The bottom of a frustrated band on an infinite decorated chain of four sites per cell

The operator cᵢ† puts a particle on site i. H is the sum of h over all shifts of the site numbers by multiples of 4. Enclose the lowest one-particle energy E₀ for
  (a) h = (−c₁†c₂ + c₁†c₃ + c₁†c₅ − c₂†c₄ − c₃†c₇ + h.c.) − c₂†c₂ − c₃†c₃ − c₄†c₄
  (b) h = (−c₁†c₂ − c₁†c₃ − c₁†c₅ − c₂†c₄ + c₃†c₇ + h.c.) − c₁†c₁
  (c) h = (−c₁†c₂ − 2c₁†c₃ − c₁†c₅ − 2c₂†c₄ + c₃†c₇ + h.c.) − c₁†c₁ − c₂†c₂ + c₃†c₃
  (d) h = (−c₁†c₂ + c₁†c₃ − c₁†c₅ − 2c₂†c₄ + c₃†c₇ + h.c.) − c₂†c₂ − c₃†c₃ − c₄†c₄

Bounds are rounded outwards (lower ones down, upper ones up). Percentages come from the rounded numbers as printed.

(a) For amplitudes that gain a phase z = exp(ik) per cell, H becomes
  [z + z⁻¹, −1, 1, 0]
  [−1, −1, 0, −1]
  [1, 0, −1 − z − z⁻¹, 0]
  [0, −1, 0, −1]
Making every hopping negative can only lower E₀, as replacing ψ by |ψ| shows. The least ratio Hψ/ψ of any positive ψ is then a lower bound (Barta). With all hoppings negative and z = 1, (4, 2, 5, 1) goes to (−15, −7, −19, −3), so E₀ ≥ −19/5 = −3.8.

With the true signs, and x = cos k in [−1, 1], the leading minors of H + 3.3 are
  2x + 3.3 ≥ 1.3, least at x = −1
  4.6x + 6.59 ≥ 1.99, least at x = −1
  −9.2x² − 2.6x + 12.857 ≥ 1.057, least at x = 1
  −17.16x² − 3.98x + 22.9811 ≥ 1.8411, least at x = 1
The last is never negative and the others are positive, so by Sylvester's criterion E₀ ≥ −3.3. But det(H + 3.2) = −15.36x² − 3.28x + 18.3536 is −0.2864 at x = 1, so a level lies below −3.2.

Hence −3.3 ≤ E₀ ≤ −3.2, a gap of 4.1% of the upper bound's depth below the spectrum's mean (at −3/4). Numerically (uncertified) E₀ ≈ −3.2151, so the lower bound has 85% of the slack.

(b) Now H(z) is
  [−1 − z − z⁻¹, −1, −1, 0]
  [−1, 0, 0, −1]
  [−1, 0, z + z⁻¹, 0]
  [0, −1, 0, 0]
With all hoppings negative and z = 1, (9, 3, 5, 1) goes to (−35, −10, −19, −3), so E₀ ≥ −35/9 ≥ −3.89.

With the true signs, the leading minors of H + 3.5 are
  −2x + 2.5 ≥ 0.5, least at x = 1
  −7x + 7.75 ≥ 0.75, least at x = 1
  −14x² − 9x + 23.625 ≥ 0.625, least at x = 1
  −45x² − 29.5x + 74.9375 ≥ 0.4375, least at x = 1
So E₀ ≥ −3.5. But det(H + 3.4) = −42.24x² − 27.92x + 64.0496 is −6.1104 at x = 1, so a level lies below −3.4.

Hence −3.5 ≤ E₀ ≤ −3.4, a gap of 3.2% of the upper bound's depth below the spectrum's mean (at −1/4). Numerically E₀ ≈ −3.4938, so the upper bound has 94% of the slack.

(c) Now H(z) is
  [−1 − z − z⁻¹, −1, −2, 0]
  [−1, −1, 0, −2]
  [−2, 0, 1 + z + z⁻¹, 0]
  [0, −2, 0, 0]
With all hoppings negative and z = 1, (5, 2, 3, 1) goes to (−23, −9, −13, −4), so E₀ ≥ −23/5 = −4.6.

With the true signs, the leading minors of H + 4.1 are
  −2x + 3.1 ≥ 1.1, least at x = 1
  −6.2x + 8.61 ≥ 2.41, least at x = 1
  −12.4x² − 14.4x + 31.511 ≥ 4.711, least at x = 1
  −34.84x² − 43.04x + 81.9551 ≥ 4.0751, least at x = 1
So E₀ ≥ −4.1. But det(H + 4) = −32x² − 40x + 68 is −4 at x = 1, so a level lies below −4.

Hence −4.1 ≤ E₀ ≤ −4, a gap of 2.7% of the upper bound's depth below the spectrum's mean (at −1/4). Numerically E₀ ≈ −4.0516, so the upper bound has 52% of the slack.

(d) Now H(z) is
  [−z − z⁻¹, −1, 1, 0]
  [−1, −1, 0, −2]
  [1, 0, −1 + z + z⁻¹, 0]
  [0, −2, 0, −1]
With all hoppings negative and z = 1, (1, 1, 1, 1) goes to (−4, −4, −4, −3), so E₀ ≥ −4.

With the true signs, the leading minors of H + 3.5 are
  −2x + 3.5 ≥ 1.5, least at x = 1
  −5x + 7.75 ≥ 2.75, least at x = 1
  −10x² + 3x + 16.875 ≥ 3.875, least at x = −1
  −9x² − 0.5x + 11.1875 ≥ 1.6875, least at x = 1
So E₀ ≥ −3.5. But det(H + 3.4) = −7.04x² − 1.28x + 6.8416 is −1.4784 at x = 1, so a level lies below −3.4.

Hence −3.5 ≤ E₀ ≤ −3.4, a gap of 3.8% of the upper bound's depth below the spectrum's mean (at −3/4). Numerically E₀ ≈ −3.4495, so the lower bound has 51% of the slack.